7 repelling beads joined by 11 springs

Classical beads a to g move in three dimensions. Each of the springs ab, af, bc, bf, cd, ce, cf, cg, de, ef, eg has the energy r²/2, and each of the 21 pairs of beads adds 1/r, r being their distance. Springs can cross. Enclose the lowest energy E₀.

Bounds are rounded outwards (lower ones down, upper ones up), the best c down, and energies in other dimensions up. Gaps come from the printed bounds.

For any w > 0, 1/r ≥ m(w) − wr²/2 with m = (3/2)w^(1/3), and equality at w = 1/r³. Giving each pair a weight w leaves Σ m(w) plus a quadratic form in the positions, with the matrix Ω = L − L(w), where L is the springs' graph Laplacian and L(w) that of the weights. So Ω ⪰ 0 proves E₀ ≥ Σ m(w).

Equal weights. The degrees are 2, 3, 5, 2, 4, 4, 2, and det(λ − L) = λ(λ − 2)(λ − 4)(λ⁴ − 16λ³ + 88λ² − 188λ + 119). Its lowest nonzero root, 1.0761, must cover the eigenvalue 7w of L(w), so w = 0.1537 (rounded down) and E₀ ≥ 16.87.

Paths. There are 11, 8, 2 pairs at graph distances D = 1, 2, 3. Try w = c/D³. By Cauchy–Schwarz a pair's r² is at most D times the sum of r² along a shortest path, so it loads each spring there by c/D², shared equally among such paths. The loads, divided by c, are
bc: 1 + 3/4 + (2/3)/9 = 1.8241
ef: 1 + (5/2)/4 + (2/3)/9 = 1.6991
cd cg: 1 + 2/4 + (2/3)/9 = 1.5741
af: 1 + (3/2)/4 + (4/3)/9 = 1.5231
cf: 1 + (3/2)/4 + (2/3)/9 = 1.4491
de eg: 1 + 1/4 + (1/3)/9 = 1.287
ab: 1 + (1/2)/4 + (2/3)/9 = 1.1991
bf ce: 1 + (1/2)/4 = 1.125
Loads up to 1 keep Ω ⪰ 0, so c ≈ 0.5482. The unrounded c gives m ≈ 1.2277, 0.6138, 0.4092 and E₀ ≥ 19.23. Testing Ω directly allows c = 0.6588, for 20.44.

Free weights. E is convex in the Gram matrix of the beads, so its minimum in 6 dimensions is easy to find, and its unrounded distances give the best w, here rounded down.
pairs | D | r | w | m
ab | 1 | 1.060 | 0.838 | 1.4142
af | 1 | 1.184 | 0.602 | 1.2666
bc | 1 | 1.294 | 0.462 | 1.1596
bf | 1 | 0.988 | 1.03 | 1.5149
cd cg | 1 | 1.221 | 0.549 | 1.2282
ce | 1 | 0.927 | 1.25 | 1.6158
cf | 1 | 1.096 | 0.758 | 1.3677
de eg | 1 | 1.098 | 0.755 | 1.3659
ef | 1 | 1.298 | 0.457 | 1.1554
ac | 2 | 2.101 | 0.107 | 0.7121
ae | 2 | 2.482 | 0.0654 | 0.6043
bd bg | 2 | 2.342 | 0.0778 | 0.6404
be | 2 | 1.996 | 0.125 | 0.7500
df fg | 2 | 1.965 | 0.131 | 0.7618
dg | 2 | 1.645 | 0.224 | 0.9110
ad ag | 3 | 3.031 | 0.0359 | 0.4948
Ω has the diagonal 0.316, 0.389, 1.325, 0.227, 0.593, 0.891, 0.227, and exact elimination finds only the positive pivots 0.316, 0.306, 0.527, 0.009, 0.02, 0.003. So E₀ ≥ 21.453. Weights of 14 digits (<0.01 s) give 21.470499, and with the best of 150 descents in 3D,
21.470499 ≤ E₀ ≤ 21.470500.

Relative to the upper bound, the gap is 21% with equal weights, 10% with paths, 4.8% with the best c and under 0.0001% with free weights. The relaxed optimum spans 3 dimensions (numerically), with Σx² = 7.63, 1.35, 0.824 along its principal axes. The best energies found in 1D (24.0223) and in 2D (21.7829) obey the same bound.